Spin conditions in density-matrix bounds: NF⁺ at 1.4 Å, (11e, 8o)

The bond is stretched from 1.17 to 1.4 Å. H is the Coulomb Hamiltonian of 11 electrons in the 8 natural orbitals of a ²B₁ CASSCF/cc-pVDZ solution, with 2 inner orbitals (2 a₁) kept full. This finite model is defined by its integrals in double precision, and its lower bounds say nothing about the continuum.

Orbitals (C2v labels; main atomic weights):
1 (a₁): F 2sσ
2 (a₁): N 2sσ
3 (b₁): F 2pπ
4 (a₁): σ; F 2p 61%, N 2p 36%
5 (b₂): π; F 2p 81%, N 2p 19%
6 (b₁): N 2pπ
7 (b₂): π*; N 2p 79%, F 2p 18%
8 (a₁): σ*; N 2p 57%, F 2p 29%

The determinant Φ with occupations |22222100⟩ and unpaired spins up lies at −153.2487 hartree. E is H's lowest doublet eigenvalue, in millihartree (mEh) from there, and −E will be called the correlation energy. How much does each way of imposing the spin tighten the lower bound, and can the bounds order the doublet and the quartet of this H?

Energy bounds are rounded outwards (lower ones down, upper ones up). The gaps and percentages that follow come from the printed numbers.

⟨H⟩ is linear in the one- and two-electron density matrices (the moments), so its minimum under conditions that every state obeys is a lower bound, here certified in interval arithmetic. The minimizing moments are called the optimum. With annihilators a, occupations n = a†a and their total N, ⟨B†B⟩ ≥ 0 for any linear combination B of monomials aa (D), a†a† (Q) or a†a (G). For aaa (T1) or a†aa (T2), the three-electron terms cancel in ⟨B†B + BB†⟩ ≥ 0. T2′ is ⟨B†B + CC†⟩ ≥ 0, where C is of type a†aa and B adds single annihilators to it.

Full CI (252 ²B₁ functions) gives a state Ψ with the leading weights |22222100⟩ 0.896, |22211111⟩ 0.028, |22220120⟩ 0.020, |22202102⟩ 0.013, |22121210⟩ 0.0093, |22112201⟩ 0.0070 and occupations 1.999, 1.982, 1.979, 1.927, 1.904, 1.020, 0.111, 0.079. Ψ proves E ≤ −162.490 and is numerically exact, so a lower bound's gap to that is its own slack. The lowest quartet (⁴B₁, led by |22221110⟩ 0.914, |22211111⟩ 0.042) is at most 26.437 and the lowest sextet (⁶B₁, led by |22211111⟩ 0.603, |21221111⟩ 0.367) is at most 360.2.

With only ⟨X(N − 11)⟩ = 0, for X = 1 or a†a, every spin is admitted. ⟨X(S_z − 1/2)⟩ = 0 admits every S ≥ 1/2. ⟨S²⟩ = 3/4 can also be put on spin-averaged moments. One can also fix ⟨S²⟩ together with any S_z of the doublet. In the top component, S_z = 1/2, which is Ψ's and has 6 ↑ and 5 ↓ electrons, ⟨S₋S₊⟩ = 3/4 − 1/2×3/2 = 0, so ⟨XS₊⟩ = 0 as well.

Lower bounds on E, with gaps over the correlation energy (– was not run):
imposed | moments | DQG | DQG+T1 | DQG+T1+T2′ | seconds | ⟨S²⟩ at DQG
no spin | 352 | −182.9 (13%) | −177.91 (9.5%) | −165.34 (1.8%) | 0.1/0.3/1.8 | 0.81
S², averaged | 352 | −182.6 (12%) | −177.88 (9.5%) | −165.30 (1.7%) | 0.1/0.3/1.5 | 0.75
S_z = 1/2 alone | 876 | −176.75 (8.8%) | −173.16 (6.6%) | – | 0.6/1.2 | 0.79
S², S_z = 1/2, S₊ | 876 | −175.64 (8.1%) | −172.52 (6.2%) | −164.395 (1.2%) | 0.5/1/7.6 | 0.75

The top component closes 35% of the averaged DQG gap.

With S_z = 1/2 alone, the DQG optimum breaks ⟨XS₊⟩ = 0 for X = a†₆↓a₆↑.
term of XS₊ | Ψ | that optimum
a†₁↑a†₆↓a₆↑a₁↓ | 0.000 | 0.000
a†₂↑a†₆↓a₆↑a₂↓ | 0.000 | 0.001
a†₃↑a†₆↓a₆↑a₃↓ | 0.000 | 0.000
a†₄↑a†₆↓a₆↑a₄↓ | −0.001 | 0.004
a†₅↑a†₆↓a₆↑a₅↓ | −0.004 | −0.007
n₆↓ − n₆↑n₆↓ | 0.005 | 0.019
a†₆↓a†₇↑a₇↓a₆↑ | 0.000 | 0.010
a†₆↓a†₈↑a₈↓a₆↑ | 0.000 | −0.004
sum | 0.000 | 0.023

Even in the top component, the DQG optimum violates T1, for example on orbitals 2 [N 2sσ], 5 [π] and 7 [π*]. Take B₁ = a₅↓a₂↓a₂↑ and B₂ = a₇↓a₇↑a₅↓ (braces are anticommutators).
rounded mean of | Ψ | DQG
{B₁†, B₁} = n₂↑n₂↓n₅↓ + (1−n₂↑)(1−n₂↓)(1−n₅↓) = 1 − n₂↑ − n₂↓ − n₅↓ + n₂↑n₂↓ + n₂↑n₅↓ + n₂↓n₅↓ | 0.944 | 0.947
{B₂†, B₂} = n₅↓n₇↑n₇↓ + (1−n₅↓)(1−n₇↑)(1−n₇↓) | 0.008 | 0.001
{B₁†, B₂} = [n₅↓ + (1−n₅↓)]a†₂↑a†₂↓a₇↓a₇↑ = a†₂↑a†₂↓a₇↓a₇↑ | −0.073 | −0.085
In the last column the cross term's size exceeds the Cauchy–Schwarz limit √(0.947×0.001) = 0.031. For B = B₁ + 8B₂, ⟨B†B + BB†⟩ = 0.947 + 64×0.001 − 16×0.085 = −0.349, against 0.288 in Ψ. Alone, this 2×2 block gives E ≥ −175.44, closing 1.5% of the gap.

There too, the DQG optimum violates T2, for example on orbitals 5 [π], 6 [N 2pπ] and 7 [π*]. For B = a†₆↑a₇↓a₅↓, {B†, B} = n₅↓(1−n₆↑)n₇↓ + (1−n₅↓)n₆↑(1−n₇↓) = n₆↑ − n₅↓n₆↑ + n₅↓n₇↓ − n₆↑n₇↓ has the mean 0.001 in Ψ, but −0.003 in that optimum. Alone, this inequality gives E ≥ −175.58, closing 0.5% of the gap.

With averaged moments, the DQG optimum violates T1, for example on orbitals 3 [F 2pπ] and 6 [N 2pπ]. For B = a₆↓a₆↑a₃↑, {B†, B} = n₃↑n₆↑n₆↓ + (1−n₃↑)(1−n₆↑)(1−n₆↓) = 1 − n₃↑ − n₆↑ − n₆↓ + n₃↑n₆↑ + n₃↑n₆↓ + n₆↑n₆↓ has the mean 0.010 in the averaged Ψ, but −0.009 in that optimum.

The quartet is bounded with averaged moments and ⟨S²⟩ = 15/4. With the top component's bounds and the two trial energies, that encloses its height above the doublet.
conditions | quartet ≥ | at least | at most
DQG | −26.3 | −26.3 − (−162.490) = 136.190 | 26.437 − (−175.64) = 202.077
DQG+T1 | −7.8 | −7.8 − (−162.490) = 154.690 | 26.437 − (−172.52) = 198.957
DQG+T1+T2′ | 3.6 | 3.6 − (−162.490) = 166.090 | 26.437 − (−164.395) = 190.832
DQG proves that the doublet is the lower of the two in these orbitals, and the last rung pins the splitting to a width of 24.742, or 13% of the trial energies' difference.